Ground-state bootstrap of a triangle of double wells

On the whole of ℝ³, with ħ = 1, H = 0.25p_x² + 0.5p_y² + 0.5p_z² + V and
  V = −0.5(x² + y² + z²) + 0.5(x⁴ + y⁴ + z⁴) + 3[(x² − y²)² + (x² − z²)² + (y² − z²)²].
Bound the ground energy E₀ on both sides.

Bounds, including derived ones, are rounded outwards (lower ones down, upper ones up). Widths, growth factors and percentages come from the printed numbers, and keep two significant digits.

Expanded, V = 6.5x⁴ − 6x²y² − 6x²z² + 6.5y⁴ − 6y²z² + 6.5z⁴ − 0.5x² − 0.5y² − 0.5z². The ground state is invariant under z → −z, y → −y, x → −x and (y, z) → (z, y). The partial derivatives of V are
  V_x = 26x³ − 12xy² − 12xz² − x
  V_y = −12x²y + 26y³ − 12yz² − y
  V_z = −12x²z − 12y²z + 26z³ − z
Stationarity, ⟨[H, O]⟩ = 0, gives
  O = xp_x: ⟨p_x²⟩ = 52⟨x⁴⟩ − 24⟨x²y²⟩ − 24⟨x²z²⟩ − 2⟨x²⟩
  O = yp_y: ⟨p_y²⟩ = −12⟨x²y²⟩ + 26⟨y⁴⟩ − 12⟨y²z²⟩ − ⟨y²⟩
So E₀ = ⟨ε⟩, with ε = 19.5x⁴ − 18x²y² − 18x²z² + 19.5y⁴ − 18y²z² + 19.5z⁴ − x² − y² − z².

Every state has ⟨O†O⟩ ≥ 0, and the ground state also has ⟨O†[H, O]⟩ ≥ 0, as O cannot lower its energy. For O = ∂_x + W, with a polynomial W, these are ⟨P⟩ ≥ 0 and ⟨N⟩ ≥ 0, where
  P = 2xV_x + W² − W_x, N = ½V_xx − 2WV_x + 0.25W_x² + 0.5W_y² + 0.5W_z², and likewise in the other variables, with their own ⟨p²⟩ from above as the first term of P.

From below:
  O = ∂_x + 0.7x: P₁ = 52x⁴ − 24x²y² − 24x²z² − 1.51x² − 0.7
  O = ∂_y + 0.7y: P₂ = −12x²y² + 26y⁴ − 12y²z² − 0.51y² − 0.7
  O = ∂_z + 0.7z: P₃ = −12x²z² − 12y²z² + 26z⁴ − 0.51z² − 0.7
  ε − 0.25P₁ − 0.5P₂ − 0.5P₃ = 6.5x⁴ − 6x²y² − 6x²z² + 6.5y⁴ − 6y²z² + 6.5z⁴ − 0.6225x² − 0.745y² − 0.745z² + 0.875
This equals 0 + vᵀGv, where the positive pivots of G's Gaussian elimination show that it is a sum of squares:
  v = (z², y², x², 1), G = [6.5, −3, −3, −0.3725; −3, 6.5, −3, −0.3725; −3, −3, 6.5, −0.31125; −0.3725, −0.3725, −0.31125, 0.875], pivots ≈ 6.5, 5.1, 1.4, 0.13
Hence E₀ ≥ 0.

From above:
  O = ∂_x + 14x: N₄ = −728x⁴ + 336x²y² + 336x²z² + 67x² − 6y² − 6z² + 48.5
  O = ∂_y + 9.7y: N₅ = 232.8x²y² − 504.4y⁴ + 232.8y²z² − 6x² + 58.4y² − 6z² + 46.545
  O = ∂_z + 9.7z: N₆ = 232.8x²z² + 232.8y²z² − 504.4z⁴ − 6x² − 6y² + 58.4z² + 46.545
  −ε − 0.032N₄ − 0.047N₅ − 0.047N₆ = 3.796x⁴ − 3.6936x²y² − 3.6936x²z² + 4.2068y⁴ − 3.8832y²z² + 4.2068z⁴ − 0.58x² − 1.2708y² − 1.2708z² − 5.92723
This equals −8.7 + vᵀGv:
  v = (z², y², x², 1), G = [4.2068, −1.9416, −1.8468, −0.6354; −1.9416, 4.2068, −1.8468, −0.6354; −1.8468, −1.8468, 3.796, −0.29; −0.6354, −0.6354, −0.29, 2.77277], pivots ≈ 4.2, 3.3, 0.78, 0.18
Hence E₀ ≤ 8.7.

Give weight 1 to x, y and z and weight 2 to each momentum. Both conditions, for all O up to a total weight, and stationarity, for products of two such O, form a semidefinite program in the moments. Its least and greatest ⟨H⟩ bound E₀, and its duals are checked exactly. The width between the bounds is relative to the zero-point energy, E₀ − min V ≈ 2.93.

constraints | free moments | lower | upper | width | seconds
⟨V⟩ with position moments only | 6 | −0.3751 | none | — | 0.04
weight 2, without ⟨O†[H, O]⟩ ≥ 0 | 6 | 0.13 | none | — | 0.06
weight 2 (13 operators) | 6 | 0.13 | 8.51 | 2.9 | 0.1
weight 3 (32 operators) | 14 | 2.507 | 3.37 | 0.29 | 0.3
weight 4 (71 operators) | 27 | 2.5526 | 2.584 | 0.011 | 0.5
weight 5 (140 operators) | 49 | 2.554224 | 2.55480 | 2.0×10⁻⁴ | 1
weight 6 (259 operators) | 81 | 2.5542625 | 2.5542684 | 2.0×10⁻⁶ | 6
weight 7 (448 operators) | 131 | 2.55426364 | 2.55426372 | 2.7×10⁻⁸ | 40

Trial states give E₀ ≤ 2.586 (Hartree product) and E₀ ≤ 2.55426368 (24 oscillator states a variable). The bootstrap's upper bound passes the first at weight 4.

With constraints left out at weight 5, each bound's distance from the opposite end of the best interval, [2.55426364, 2.55426368], grows by the factor in brackets:

restriction | lower | upper
no O above weight 2 mixes variables | 2.520 (×860) | 2.87 (×590)
no O above weight 2 mixes three variables | 2.554164 (×2.5) | 2.5554 (×2.1)
⟨O†O⟩ only without momenta | 2.540 (×360) | 2.580 (×48)
⟨O†O⟩ only to weight 4 | 2.55406 (×5.1) | 2.5587 (×8.3)
no O of weight 5 acts on y or z | 2.5527 (×39) | 2.576 (×41)

The same constraints bound other means. The further columns are uncertified.

mean of | certified at weight 5 | a loose optimum at weight 2, without ⟨O†[H, O]⟩ ≥ 0 | Hartree product state
x² | [0.16914, 0.16930] | 0.70 | 0.16
y² | [0.19441, 0.19452] | 0.71 | 0.19
x²y² | [0.03704, 0.03713] | 0.50 | 0.031
y²z² | [0.04230, 0.04238] | 0.50 | 0.036
x⁴ | [0.07211, 0.07219] | 0.49 | 0.067
p_x² | [1.6329, 1.6340] | 0.36 | 1.66

The variance of x is at least 0.169, so the dipole sum rule makes its polarizability at least 8 × 0.169² ≥ 0.228. A Gaussian with variances 0.14, 0.17 and 0.17 gives E₀ ≤ 2.728, above the best upper bound by 5.9% of the zero-point energy. The harmonic approximation min V + ½Σω, with min V ≈ −0.375 and ω ≈ 1.22, 5.05, 6.16, gives 5.84, which is provably too high.